A moment hierarchy for spins 5/2 on a hexagonal trapezohedron

All 14 sites have spin s = 5/2. H = Σ J Sᵢ·Sⱼ over 24 bonds:
J = 1 on the path 1–2–…–12, 1–12, 1–13, 2–14, 3–13, 4–14, 5–13, 6–14, 7–13, 8–14, 9–13, 10–14, 11–13, 12–14
It has 7.8×10¹⁰ states and 24 site symmetries. Enclose its ground-state energy E₀.

Bounds are rounded outwards (lower ones down, upper ones up). Gaps and percentages come from the printed bounds.

Luttinger–Tisza. As a matrix, J + diag(μ) ⪰ 0 for μ = 3 on {1…12} and 6 on {13,14}. Then H + ½Σ μSᵢ² is a sum of squares, and E₀ ≥ −½Σ μ s(s+1) = −½(12×3×8.75 + 2×6×8.75) ≥ −210.00. With s² instead, unentangled states have ⟨H⟩ ≥ −150.00.

Or split H into solvable pieces and their symmetry images, and add up the minima. S(A) sums the spins on the sites A:
  0.5 S₁₃·S(1,3,5,7,9,11) ≥ −0.5×(5/2)×(15 + 1) = −20; likewise S₁₄·S(2,4,6,8,10,12)
  0.5 S₁·S(2,12,13) ≥ −0.5×(5/2)×(15/2 + 1) = −10.625 [12 images]
Pairs in several pieces get their full J: 2×0.5 = 1 on 1–2, 1–13 (and pairs equivalent by symmetry). So E₀ ≥ −2×20 − 12×10.625 = −167.5. Luttinger–Tisza's optimum would make 0.5 S₁₃·S(1,3,5,7,9,11) ≈ −26.2, below its minimum.

From above, couple spins of sizes a and b to c (a ⊗ b → c), step by step. In a coupled state Sᵢ acts as gᵢS(A) (projection theorem), with g = 1 at first. Joining A to B adds the energy K times the product S(A)·S(B), where K = Σ J gᵢgⱼ over the bonds between them:
  Align S(1,3,5,7,9,11) to 15: g = 1/6.
  Align S(2,4,6,8,10,12) to 15: g = 1/6.
  S(2,4,6,8,10,12) with S₁₄, 15 ⊗ 5/2 → 25/2: product (168.75 − 240 − 8.75)/2 = −40, K = 6×1×(1/6) = 1, energy −40; g scales by (240 − 40)/168.75 = 32/27 and −5/27.
  S(2,4,6,8,10,12,14) with S₁₃, 25/2 ⊗ 5/2 → 15: product (240 − 168.75 − 8.75)/2 = 31.25, K = 0, energy 0; g scales by (168.75 + 31.25)/240 = 5/6 and 1/6.
  S(1,3,5,7,9,11) with S(2,4,6,8,10,12,13,14), 15 ⊗ 15 → 0: product (0 − 240 − 240)/2 = −240, K = 12×1×(40/243)×(1/6) + 6×1×(1/6)×(1/6) = 241/486, energy −9640/81.
So E₀ ≤ −40 − 9640/81 = −12880/81, with S = 0.

Matrix-product states of spin 0 keeping 10, 30, 100 and 300 multiplets (16 s) certify E₀ ≤ −161.73, −162.78, −162.8570 and −162.8585. From below, minimize ⟨H⟩ over moments that obey ⟨O†O⟩ ≥ 0 for O in a growing span of operators, and two commutator conditions that any ground state meets. Quadratics are Sᵢ·Sⱼ, Sᵢ×Sⱼ and the symmetric traceless tensors SᵢᵃSⱼᵇ (also with i = j). Gaps are relative to the best trial energy, −162.8585:
  the identity and the 14 spins, which is Luttinger–Tisza with the best μ (9 moments, <0.1 s): E₀ ≥ −210.00, gap 29%
  + quadratics on the 24 bonds (74 moments, <0.1 s): E₀ ≥ −163.85, gap 0.61%
  + quadratics on 66 pairs within distance 2 (219 moments, 0.2 s): E₀ ≥ −163.01, gap 0.093%
  + quadratics on all 91 pairs (231 moments, 0.2 s): no gain at this precision
  + ⟨[H, Sᵢ·Sⱼ×Sₖ]⟩ = 0 (231 moments, 0.2 s): E₀ ≥ −162.99, gap 0.081%
  + ⟨[O†, [H, O]]⟩ ≥ 0 (231 moments, 0.7 s): E₀ ≥ −162.96, gap 0.062%
  + Sᵢ(Sⱼ·Sₖ) and Sᵢ·Sⱼ×Sₖ on connected sites (1319 moments, 3 s): E₀ ≥ −162.8645, gap 0.0037%
So −11.63318 ≤ E₀/14 ≤ −11.63275. Entanglement gains at least −150 + 162.8585 = 12.8585, and the enclosure's width, 0.006, is 0.047% of that.

The quadratics gain 46.99 in reaching −163.01. That bound falls to −166.44 (7% of the gain lost) without Sᵢ·Sⱼ, falls to −194.56 (67% of the gain lost) without Sᵢ×Sⱼ and barely changes without the tensors.

Uncertified mean ⟨Sᵢ·Sⱼ⟩ in the last relaxation (trial state in brackets), for 78 of the 91 pairs:
  distance 1: −7.03 (−7.03) on 12 pairs like 1–2, −6.54 (−6.54) on 12 pairs like 1–13
  distance 2: 6.08 (6.08) on 12 pairs like 1–3, 5.88 (5.89) on 12 pairs like 1–5, 5.87 (5.87) on 6 pairs like 1–7, 6.08 (6.08) on 12 pairs like 1–14
  distance 3: −6.04 (−6.04) on 12 pairs like 1–4
The pieces' gap of 2.9% arises as the trial state's unrounded correlations give 0.5 S₁₃·S(1,3,5,7,9,11) ≈ −19.62 against −20 and 0.5 S₁·S(2,12,13) ≈ −10.30 against −10.625.

With ⟨H⟩ at most the trial energy, quadratics and commutators certify that in any ground state ⟨Sᵢ·Sⱼ⟩, averaged over the 12 pairs like 1–13, is in [−6.55, −6.52], below the unentangled limit −6.25. Likewise S(S+1) ≤ 0.6, so the total spin is 0. As no loop is frustrated, Lieb–Mattis agrees.